Extinction rate of a population with infection, infection at distance 2 and pair annihilation

Each site of an infinite chain is empty (0) or holds a particle (1). Strings of adjacent sites change as follows, with * for any site, which stays as it is:
1 → 0 at rate 1
10 → 11 and 01 → 11 at rate 0.25 each
1*0 → 1*1 and 0*1 → 1*1 at rate 0.25 each
11 → 00 at rate 1
Bound the gap α above the empty state: the supremum of the rates at which the mean particle number decays exponentially from every finite start.

Bounds are rounded outwards (lower ones down, upper ones up). The percentage width comes from the printed bounds.

Let [w] count the occurrences of a pattern w, with * for any site, and let a prime denote the expected rate of change. Empty sites can be eliminated, as in [10] = [1] − [11]. Then
[1]′ = −2.5[11] − 0.5[1*1]
[11]′ = 0.5[1] − 3[11] + 0.5[1*1] − 3[111] + 0.5[1**1] − 0.25[1*11] − 0.25[11*1]
[1*1]′ = 0.5[1] + 0.5[11] − 2.5[1*1] − 2.5[111] + 0.5[1**1] − 1.25[1*11] − 1.25[11*1] + 0.5[1***1] − 0.5[1*1*1]
[111]′ = [11] + 0.5[1*1] − 6.5[111] + 0.5[1*11] + 0.5[11*1] − 3[1111] + 0.25[1**11] − 0.25[1*111] + 0.25[11**1] − 0.25[111*1]

Lower bounds. These equations need not close. It is enough to find a combination F, at least a multiple of the particle number, with F′ ≤ −γF in every finite configuration; then α ≥ γ.
- F = [1] has F′ = −2.5[11] − 0.5[1*1]. On the configurations 1, 11, 101, 111, 1001, 1011, 1101, 1111, −F′/F is 0, 1.25, 0.25, 1.83, 0, 1.00, 1.00, 2.13. In general −F′ = 2.5[11] + 0.5[101] + 0.5[111] ≥ 0, which does not show decay.
- F = 30[1] − 17[11] = 13[1] + 17[01] has F′ = −8.5[1] − 24[11] − 23.5[1*1] + 51[111] − 8.5[1**1] + 4.25[1*11] + 4.25[11*1]. On the configurations 1, 11, 101, 111, 1001, 1011, 1101, 1111, −F′/F is 0.28, 0.95, 0.68, 0.82, 0.43, 1.06, 1.06, 0.74. In general −F′ − 0.28F = 0.1[1] + 1.26[11] + 27.5[011] + 23.5[101] + 8.5[1001] + 4.25[1011] + 4.25[1101] ≥ 0, so α ≥ 0.28.
- F = 5[1] − 4[11] − [1*1] + 2[111] = 2[1] + [01] + [001] + [010] has F′ = −2.5[1] + [11] − [1*1] + 1.5[111] − 2.5[1**1] + 3.25[1*11] + 3.25[11*1] − 6[1111] − 0.5[1***1] + 0.5[1**11] + 0.5[1*1*1] − 0.5[1*111] + 0.5[11**1] − 0.5[111*1]. On the configurations 1, 11, 101, 111, 1001, 1011, 1101, 1111, −F′/F is 0.50, 0.67, 0.67, 0.63, 0.75, 0.68, 0.68, 0.80. In general −F′ − 0.5F = 0.25[11] + 0.5[0011] + 0.75[0101] + 0.25[0110] + 2.5[1001] + 0.75[1010] + 1.75[1111] + 0.5[01011] + 0.5[10001] ≥ 0, so α ≥ 0.5.

Upper bounds. Ending the process once its particles span more than 3 sites only speeds the decay. The shapes 1, 11, 101, 111 then have the generator G = [[−2,0.5,0.5,0], [2,−4.5,0,1], [2,0,−3.5,0.5], [2,2,1,−6.5]]. The vector f = (36, 30, 36, 31) has −Gf = (39, 32, 38.5, 33.5) ≤ 1.09f, so α ≤ 1.09. Widths 2, 4, 6, 9, 12 with f optimized give 1.65, 0.918, 0.725, 0.643, 0.6226 (the last in 5 s).

An F with F′ ≥ −γF likewise gives α ≤ γ. Linear programs over the patterns up to each length, verified in integers, give:
length | α ≥ | α ≤ | seconds
1 | none | 3.00 | 0.2
2 | 0.287 | 1.63 | 0.2
3 | 0.513 | 1.01 | 0.2
4 | 0.596 | 0.790 | 0.2
5 | 0.609 | 0.712 | 0.3
6 | 0.6138 | 0.668 | 0.7
8 | 0.6155 | 0.635 | 12

So 0.6155 ≤ α ≤ 0.6226, a width of 1.1% of the upper bound. Of the lengths tried, 2 is the first to prove exponential extinction.